Torsional levels of (Z)-1-bromo-1,3-butadiene

Let φ be the C–C–C–C dihedral angle of (Z)-1-bromo-1,3-butadiene (SMILES C=C/C=C\Br). In cm⁻¹, on 2π-periodic functions,

H = −(d/dφ)F(d/dφ) + V, F = 1.46 + 0.11 cos φ + 0.38 cos 2φ + 0.08 cos 3φ + 0.06 cos 4φ,
V = 1431 + 495 cos φ − 709 cos 2φ + 251 cos 3φ + 42 cos 4φ + 18 cos 5φ.

V was fitted to MP2/def2-TZVP energies along a relaxed scan (rms error 1 cm⁻¹), and F to the inverse reduced moment of inertia; the rounded numbers define H. Let E₀ < E₁ < … be the levels whose states are even in φ. Bound the ground level E₀ and the spacings above it, and find what they prove about the shape of (Z)-1-bromo-1,3-butadiene. All claims are about this model, not about experiment.

Bounds, including derived ones, the tabulated min U and any figure marked "at least", are rounded outwards (lower ones down, upper ones up). Percentages come from the printed numbers.

Between 0° and 180°, V peaks at 0° (1528.0) and 93° (2186.0). The well at 29° has V = 1468.18 and V″ = 1585.3, so its harmonic quantum is √(2·1.7412·1585.3) = 74.30 and its harmonic ground level 1505.33. The well at 180° has V = 0.00 and V″ = 5368.0, so its harmonic quantum is √(2·1.7100·5368.0) = 135.49 and its harmonic ground level 67.75.

For any S(φ), Barta's inequality with exp S gives E₀ ≥ min U, where U = V − (FS′)′ − FS′². A cosine series S makes U a polynomial in cos φ, whose minimum is checked by Sturm's theorem.

S = −38.8 cos φ gives U ≈ 475.046 + 434.433 cos φ + 125.355 cos 2φ + 213.558 cos 3φ + 133.646 cos 4φ + 42.289 cos 5φ + 22.582 cos 6φ, with the minima 392 at 58° and 66.239 at 174°.

S = −41.74 cos φ − 0.726 cos 2φ gives a U with the minima 66.739 at 59° and 66.304 at 174°.

S = −36.983371 cos φ + 2.6503444 cos 2φ + 0.9657026 cos 3φ gives a U with the minima 66.507952 at 139°, 66.507756 at 169° and 66.507757 at 180°.

cosines in S | best min U found | distance to the upper bound 66.507927, relative to the zero-point energy 66.5 | time
1 | 66.23 | 0.42% | 80 ms
2 | 66.30 | 0.31% | 100 ms
3 | 66.50775 | 0.00027% | 200 ms

Excited levels need another argument. Keep cos mφ for m ≤ M. Within the omitted waves H ≥ 1.12m², and only the first 5 of them couple back, so a finite matrix bounds every level from below. That floor passes E₇ only from m ≈ √(1498/1.12) = 36.6. The upper ends are Ritz values, and the results after this table use M = 48. Rows that would repeat the one above are left out.

M | E₀ | E₇ | time
12 | [−79, 70] | [404, 1721] | 10 ms
18 | [66.24, 66.54] | [639, 1612] | 20 ms
24 | [66.50781, 66.50798] | [877, 1550] | 20 ms
30 | [66.507926, 66.507927] | [1205, 1499] | 30 ms
36 | [66.507926, 66.507927] | [1432, 1499] | 40 ms
42 | [66.507926, 66.507927] | [1498.201441, 1498.201442] | 50 ms

In this table Barta's bound with 3 cosines is passed at M = 24. The lowest harmonic level, 67.75, is too high by at least 1.2.

With E₁ in [327.3941, 327.3942], the spacing E₁ − E₀ is 260.88 to 260.89. The same truncation works in the other sector, where the bounds are subtracted before rounding. Among sin mφ, the lowest level is 132.13 to 132.14 above E₀. E₀ is about 1461.5 below the lowest peak, at 0°.

Which levels belong to the well at 29°? A Ritz vector's residual, over the certified distance to the neighbouring levels, bounds the error in any probability (Davis–Kahan), here by 8×10⁻⁸. The weights from 0° to 93°, with its symmetric images, are:

level | energy | weight
E₀ | [66.507926, 66.507927] | ≤ 0.001
E₁ | [327.3941, 327.3942] | ≤ 0.001
E₂ | [574.8010, 574.8011] | ≤ 0.001
E₃ | [808.8730, 808.8731] | ≤ 0.001
E₄ | [1029.6900, 1029.6901] | ≤ 0.001
E₅ | [1237.2391, 1237.2392] | ≤ 0.001
E₆ | [1431.3726, 1431.3727] | ≤ 0.001
E₇ | [1498.201441, 1498.201442] | ≥ 0.999

So E₇ is the first of these levels to lie mostly in that range, and it is below the well's rim, 2186.0. That conformer of (Z)-1-bromo-1,3-butadiene is 1431.6 to 1431.7 cm⁻¹ above the ground level. Against the well at 180°, the minima alone would say 1468.18, and the harmonic levels 1437.58.

Gaps and ratios use the printed bounds unless stated. Intermediate decimals and uncertified values are each rounded from full precision, but the harmonic levels and the differences between wells use the printed ones.